Two qubits with XX coupling, and two modes with longitudinal and transverse coupling

With Pauli matrices X, Y, Z and untruncated oscillators a and b, in units of a's quantum,
H = 0.5(Z₁ + Z₂) − 0.5X₁X₂ + a†a + b†b + (0.6Z₁ + 0.3Z₂)(a + a†) + 0.4(X₁ − X₂)(b + b†).
Bound the ground energy E from below, by sums of squares and by constraints on the ground state's moments.

Bounds are rounded outwards (lower ones down, upper ones up). Gaps and percentages come from the printed numbers, unless stated otherwise.

H is real and commutes with Z₁Z₂(−1)^(b†b). A Ritz state with up to 10 quanta gives E ≤ −1.93515419, which is S ≈ 0.817 below the uncoupled level at −1.118. Dropping the squares A†A with A = 0.6Z₁ + 0.3Z₂ + a and A†A with A = 0.4(X₁ − X₂) + b leaves −0.77 + 0.5(Z₁ + Z₂) − 0.18X₁X₂ − 0.36Z₁Z₂, so E ≥ −2.1461, a gap of 0.26 S.

Any other squares A†A may be dropped too, if what remains acts on the qubits alone. Letting A combine a, a†, b, b† and qubit operators of the same symmetry gives −1.9629, closing 87% of that gap. Further terms in A, the best pair first, with the runners-up in brackets:
iY₁b and iY₁b†: −1.9435, 96% closed (in their place, the pair with iY₁a would reach about −1.9435 and that with iY₂b −1.9491).
Z₁a and Z₁a†: −1.9368, 99% closed (in their place, the pair with Y₁Y₂a would reach about −1.9395 and that with iX₁Y₂a −1.9406).
X₂b and X₂b†: −1.93606, 99.6% closed (in their place, the pair with X₁X₂a would reach about −1.93609 and that with Y₁Y₂a −1.93614).

Pruned and rounded, such a certificate is H = R + Σ Qᵢⱼvᵢ†vⱼ, with Q positive semidefinite and given by its lower triangle:
v = (1, Z₁, Z₂, iY₁X₂, Y₁Y₂, a, a†, iY₁b, iY₁b†),
Q = [0.13; 0.18, 0.626; −0.006, 0.172, 0.093; −0.225, −0.407, −0.028, 0.433; −0.186, −0.26, 0.009, 0.326, 0.271; −0.032, 0.544, 0.298, −0.064, 0.046, 0.987; 0.032, 0.056, 0.002, −0.064, −0.046, 0, 0.013; 0.073, 0.252, 0.022, −0.267, −0.106, 0.017, 0.067, 0.946; 0.073, 0.148, 0.022, −0.133, −0.106, 0.067, 0.017, 0, 0.054].
Expanding reproduces H's terms with oscillators, for example:
Z₁a: 0.544 + 0.056 = 0.6
Z₂a: 0.298 + 0.002 = 0.3
X₁b: 0.252 + 0.148 = 0.4
X₂b: −0.267 − 0.133 = −0.4
a†a: 0.987 + 0.013 = 1
b†b: 0.946 + 0.054 = 1
a: −0.032 + 0.032 = 0
iY₁b: 0.073 − 0.073 = 0
iY₂b: −0.106 + 0.106 = 0
iY₁X₂a: 0.064 − 0.064 = 0
What remains is R = −1.62 + 0.14(Z₁ − Z₂) + 0.314X₁X₂ + 0.316Y₁Y₂ − 0.344Z₁Z₂, whose lowest eigenvalue gives E ≥ −1.966. This short version closes 85% of the first gap.

Allowing every A that is linear in the oscillators is the same as minimizing ⟨H⟩ over moments of degree 2 with all ⟨A†A⟩ ≥ 0, and gives −1.935250. An eigenstate also has ⟨[H, O]⟩ = 0, which that optimum violates. Of the most violated cases, these four gain most, with shares from unrounded bounds:
[H, X₁X₂a] = 0.3iX₁Y₂ + 0.6iY₁X₂ − X₁X₂a + i(X₁Y₂a + Y₁X₂a) + 0.6i(X₁Y₂a² + X₁Y₂a†a) + 1.2i(Y₁X₂a² + Y₁X₂a†a) has the mean −0.0047. Imposed alone, it closes 3.3% of what is left.
[H, Y₁Y₂a] = −0.6iX₁Y₂ − 0.3iY₁X₂ − i(X₁Y₂a + Y₁X₂a) − Y₁Y₂a − 1.2i(X₁Y₂a² + X₁Y₂a†a) − 0.6i(Y₁X₂a² + Y₁X₂a†a) − 0.8i(Y₁Z₂ab + Y₁Z₂b†a − Z₁Y₂ab − Z₁Y₂b†a) has the mean 0.0040. Imposed alone, it closes 2.3% of what is left.
[H, iY₁X₂a] = 0.6X₁X₂ − 0.3Y₁Y₂ + Z₁a + X₁X₂a − Y₁Y₂a − iY₁X₂a + 1.2(X₁X₂a² + X₁X₂a†a) − 0.6(Y₁Y₂a² + Y₁Y₂a†a) − 0.8(Z₁X₂ab + Z₁X₂b†a) has the mean 0.0046. Imposed alone, it closes under 1% of what is left.
[H, iX₁Y₂a] = 0.3X₁X₂ − 0.6Y₁Y₂ + Z₂a + X₁X₂a − Y₁Y₂a − iX₁Y₂a + 0.6(X₁X₂a² + X₁X₂a†a) − 1.2(Y₁Y₂a² + Y₁Y₂a†a) + 0.8(X₁Z₂ab + X₁Z₂b†a) has the mean 0.0044. Imposed alone, it closes under 1% of what is left.
A ground state has ⟨O†[H, O]⟩ ≥ 0 as well, since O cannot lower its energy. The cases that limit the fourth moments are
O = a²: ⟨1.2Z₁a†²a + 0.6Z₂a†²a + 2a†²a²⟩ ≤ 0.
O = ab: ⟨0.4(X₁a†b†a − X₂a†b†a) + 0.6Z₁a†b†b + 0.3Z₂a†b†b + 2a†b†ab⟩ ≤ 0.
O = b²: ⟨0.8(X₁b†²b − X₂b†²b) + 2b†²b²⟩ ≤ 0.

In the table O runs over the products whose commutator fits the degree, and ⟨Oᵢ†[H, Oⱼ]⟩ is a positive matrix.
constraints | moments | lower bound | gap/S | time
degree 2: squares | 65 | −1.935250 | 1.2e-4 | 20 ms
and [H, O] | 65 | −1.935195 | 5.0e-5 | 20 ms
and O†[H, O] | 65 | −1.935195 | 5.0e-5 | 40 ms
degree 4: squares alone | 291 | −1.935250 | 1.2e-4 | 0.2 s
and O†[H, O] for O = a², ab, b² | 291 | −1.9351605 | 7.7e-6 | 0.2 s
and [H, O] | 291 | −1.9351564 | 2.7e-6 | 0.2 s
and O†[H, O] | 291 | −1.93515421 | 2.4e-8 | 0.6 s
Squares of degree 4 alone gain nothing, as their quartic terms cannot cancel. The solver's residuals are bounded with the ground state's ‖aᵏψ‖ ≤ 0.9ᵏ and ‖bᵏψ‖ ≤ 0.8ᵏ, which follow from taking those powers for O. Maximizing ⟨H⟩ under the last row's constraints gives E ≤ −1.9351541 with no trial state.

With ⟨H⟩ held below the Ritz bound, the sixth row encloses these moments of the equal mixture of ground states:
moment | first row's optimum (uncertified) | proved
⟨Z₁⟩ | −0.966 | [−0.9667, −0.9666]
⟨Z₂⟩ | −0.956 | [−0.9558, −0.9557]
⟨X₁X₂⟩ | 0.150 | [0.1496, 0.1498]
⟨Z₁a⟩ | −0.847 | [−0.8474, −0.8473]
⟨Z₂a⟩ | −0.837 | [−0.8373, −0.8372]
⟨X₁b⟩ | −0.085 | [−0.0850, −0.0849]
⟨X₂b⟩ | 0.117 | [0.1165, 0.1167]
⟨a²⟩ | 0.760 | [0.7596, 0.7597]
⟨a†a⟩ | 0.753 | [0.7529, 0.7531]